A one-dimensional cluster A₂B₂C with contact forces

The real line holds two bosons A of mass 2, two bosons B of mass 2 and one particle C of mass 1. H = Σpᵢ²/2mᵢ + Σgᵢⱼδ(xᵢ − xⱼ) over ten pairs (ħ = 1), where g(AA) = −2, g(AB) = −2, g(AC) = 2, g(BB) = −1 and g(BC) = −3. Is A₂B₂C stable, and where is the bottom E of its spectrum?

Decimal bounds, including those on the margin of stability, are rounded outwards (lower ones down, upper ones up). Percentages come from the printed bounds.

A pair of reduced mass μ has the cusp exp(−κ|x|), with κ = −μg: κ(AA) = 2 × 1 = 2, κ(AB) = 2 × 1 = 2, κ(AC) = −2 × 2/3 = −4/3, κ(BB) = 1 × 1 = 1 and κ(BC) = 3 × 2/3 = 2. So A₂ is bound at −½ × 2 × 2 = −2, AB is bound at −½ × 2 × 2 = −2, B₂ is bound at −½ × 1 × 1 = −1/2 and BC is bound at −½ × 2 × 3 = −3.

Hall–Post: the internal kinetic energy is the sum of the pairs' relative ones with weights (mᵢ + mⱼ)/9, and each weight divides that pair's energy. Dropping the AC repulsion leaves E ≥ −2/(4/9) − 4 × 2/(4/9) − (1/2)/(4/9) − 2 × 3/(1/3) = −333/8 = −41.6250.

Barta: E is at least the least Hψ/ψ of any positive ψ. The product ψ of the ten cusps cancels every δ, and decays in each gap at the rate a = Σκ of the pairs spanning it. With vᵢ = −∂ᵢ ln ψ/mᵢ, the 16 orderings up to reflection have
ordering | a | v | Hψ/ψ = −Σ½mv² | probability, rounded to sum to 1
AABBC | 14/3, 16/3, 13/3, 4/3 | −7/3, −1/3, 1/2, 3/2, 4/3 | −161/18 | 0.2680
AABCB | 14/3, 16/3, 13/3, 7 | −7/3, −1/3, 1/2, −8/3, 7/2 | −389/18 | 0.0511
AACBB | 14/3, 16/3, 12, 7 | −7/3, −1/3, −20/3, 5/2, 7/2 | −833/18 | 0.0184
ABABC | 14/3, 23/3, 13/3, 4/3 | −7/3, −3/2, 5/3, 3/2, 4/3 | −245/18 | 0.1864
ABACB | 14/3, 23/3, 13/3, 7 | −7/3, −3/2, 5/3, −8/3, 7/2 | −473/18 | 0.0355
ABBAC | 14/3, 23/3, 26/3, 4/3 | −7/3, −3/2, −1/2, 11/3, 4/3 | −401/18 | 0.0932
ABBCA | 14/3, 23/3, 26/3, 14/3 | −7/3, −3/2, −1/2, 4, 7/3 | −385/18 | 0.0266
ABCAB | 14/3, 23/3, 23/3, 7 | −7/3, −3/2, 0, 1/3, 7/2 | −361/18 | 0.0201
ABCBA | 14/3, 23/3, 23/3, 14/3 | −7/3, −3/2, 0, 3/2, 7/3 | −277/18 | 0.0151
ACABB | 14/3, 26/3, 12, 7 | −7/3, −4, −5/3, 5/2, 7/2 | −625/18 | 0.0113
ACBAB | 14/3, 26/3, 23/3, 7 | −7/3, −4, 1/2, 1/3, 7/2 | −469/18 | 0.0178
BAABC | 7, 23/3, 13/3, 4/3 | −7/2, −1/3, 5/3, 3/2, 4/3 | −329/18 | 0.1243
BAACB | 7, 23/3, 13/3, 7 | −7/2, −1/3, 5/3, −8/3, 7/2 | −557/18 | 0.0237
BABAC | 7, 23/3, 26/3, 4/3 | −7/2, −1/3, −1/2, 11/3, 4/3 | −485/18 | 0.0621
BACAB | 7, 23/3, 23/3, 7 | −7/2, −1/3, 0, 1/3, 7/2 | −445/18 | 0.0067
BBAAC | 7, 12, 26/3, 4/3 | −7/2, −5/2, 5/3, 11/3, 4/3 | −641/18 | 0.0397
The least value, in AACBB, proves E ≥ −833/18 ≥ −46.2778. The probabilities go as 1/Πa, halved for ABCBA and BACAB with no separate mirror image, and averaging with their unrounded values gives E ≤ −18.2191.

The v need not be a gradient. Squaring ∂ᵢ + mᵢvᵢ proves E ≥ −max Σ½mv² whenever the separation speeds of two neighbours, before and after their exchange, add up to at least −2g: 4 for AA, 4 for AB, −4 for AC, 2 for BB and 6 for BC. The optimum rounds to this, with v reversed and negated in mirror images.
ordering | v | Σ½mv²
AABBC | −3.05, −1.05, 0.57, 1.57, 3.96 | 21.0356
AABCB | −2.79, −0.79, 0.06, −0.06, 3.55 | 21.0161
AACBB | −1.51, 0.49, −4.89, 1.23, 2.23 | 20.96205
ABABC | −3.12, −1.35, 1.03, 1.85, 3.14 | 20.9701
ABACB | −2.53, −1.12, 2.03, −2.05, 2.66 | 20.95305
ABBAC | −2.96, −0.98, 0.02, 3.2, 1.43 | 20.98485
ABBCA | −2.64, −1.21, −0.21, 4.18, 1.95 | 21.0165
ABCAB | −2.61, −1.56, 0.48, 0.56, 3.36 | 20.9641
ABCBA | −2.81, −1.61, 0, 1.61, 2.81 | 20.9764
ACABB | −1.37, −3.1, −1.72, 1.83, 2.83 | 20.9981
ACBAB | −1.86, −3.85, 0.11, 0.56, 3.13 | 20.99345
BAABC | −3.3, −1.07, 0.93, 1.98, 2.88 | 20.9674
BAACB | −2.83, −0.24, 1.76, −2.52, 2.58 | 20.9957
BABAC | −3.02, −1, 0.24, 3.19, 1.18 | 21.0503
BACAB | −3.23, −0.28, 0, 0.28, 3.23 | 21.0226
BBAAC | −2.73, −1.73, 1.03, 3.03, 0.76 | 20.9764
In AABBC, for instance, AA has 2 × 2 = 4, AB has 1.62 + 2.38 = 4 with ABABC, BB has 2 × 1 = 2 and BC has 2.39 + 3.61 = 6 with AABCB. Hence E ≥ −21.0503.

For an upper bound, let the rate in a gap depend freely on the two groups that it separates: a = 5.3 for A–AB₂C, 6.5 for B–A₂BC, 2.4 for C–A₂B₂, 6.7 for A₂–B₂C, 8 for AB–ABC, 8.5 for AC–AB₂, 10.7 for B₂–A₂C and 5.6 for BC–A₂B.
ordering | probability | v | Σ½mv² | contacts Σga
AABBC | 0.1660 | −2.65, −0.7, 0.55, 1.6, 2.4 | 13.26 | −10.6 − 13.4 − 5.6 − 7.2 = −36.8
AABCB | 0.0613 | −2.65, −0.7, 0.55, −0.9, 3.25 | 18.78 | −10.6 − 13.4 − 16.8 − 19.5 = −60.3
AACBB | 0.0321 | −2.65, −0.7, −4, 2.1, 3.25 | 30.49 | −10.6 + 13.4 − 32.1 − 6.5 = −35.8
ABABC | 0.1390 | −2.65, −1.35, 1.2, 1.6, 2.4 | 15.73 | −10.6 − 16 − 11.2 − 7.2 = −45
ABACB | 0.0513 | −2.65, −1.35, 1.2, −0.9, 3.25 | 21.25 | −10.6 − 16 + 11.2 − 19.5 = −34.9
ABBAC | 0.0916 | −2.65, −1.35, −0.25, 3.05, 2.4 | 21.09 | −10.6 − 8 − 17 + 4.8 = −30.8
ABBCA | 0.0415 | −2.65, −1.35, −0.25, 3.2, 2.65 | 21.05 | −10.6 − 8 − 25.5 + 10.6 = −33.5
ABCAB | 0.0359 | −2.65, −1.35, 0, 0.75, 3.25 | 19.97 | −10.6 − 24 + 16 − 13 = −31.6
ABCBA | 0.0220 | −2.65, −1.35, 0, 1.35, 2.65 | 17.69 | −10.6 − 24 − 24 − 10.6 = −69.2
ACABB | 0.0253 | −2.65, −3.2, −1.1, 2.1, 3.25 | 28.33 | 10.6 + 17 − 21.4 − 6.5 = −0.3
ACBAB | 0.0338 | −2.65, −3.2, 0.25, 0.75, 3.25 | 23.33 | 10.6 − 25.5 − 16 − 13 = −43.9
BAABC | 0.1133 | −3.25, −0.75, 1.2, 1.6, 2.4 | 18.01 | −13 − 16 − 11.2 − 7.2 = −47.4
BAACB | 0.0418 | −3.25, −0.75, 1.2, −0.9, 3.25 | 23.53 | −13 − 16 + 11.2 − 19.5 = −37.3
BABAC | 0.0747 | −3.25, −0.75, −0.25, 3.05, 2.4 | 23.37 | −13 − 16 − 17 + 4.8 = −41.2
BACAB | 0.0146 | −3.25, −0.75, 0, 0.75, 3.25 | 22.25 | −13 + 16 + 16 − 13 = 6
BBAAC | 0.0558 | −3.25, −2.1, 1.1, 3.05, 2.4 | 28.37 | −6.5 − 21.4 − 17 + 4.8 = −40.1
The unrounded entries give E ≤ −19.8162, and sums of 3, 8 and 24 such functions, with identical particles told apart and then symmetrized, give −19.9898, −20.1598 and −20.2219 (3.4 s).

Against E ≤ −20.2219, relative gaps are 106% for Hall–Post, 129% for Barta and 3.8% for the unrounded v, whose bound is −20.9934 (40 ms). Dropping the AC repulsion lowers that to −26.848. Uncertified, the optimum's multipliers (and the trial state) give probability 0.118 (0.143) to AABBC, 0.109 (0.128) to ABABC and 0.103 (0.115) to BAABC, the trial state's three likeliest orderings, while ⟨δ⟩ is 3.12 (3.11) for AA, 2.97 (2.99) for AB, 0.81 (1.15) for AC, 2.75 (2.76) for BB and 2.08 (2.02) for BC.

The same bound on the fragments gives thresholds of at least −17.0363 for C + A₂B₂, at least −12.0673 for A + AB₂C, −11 for BC + A₂B, at least −10.4162 for A₂ + B₂C, at least −9.3635 for B + A₂BC, at least −6.2035 for AB + ABC, at least −5.7456 for AC + AB₂ and at least −2.5001 for B₂ + A₂C. So A₂B₂C is stable, by at least 3.1856, or about 16% of |E|.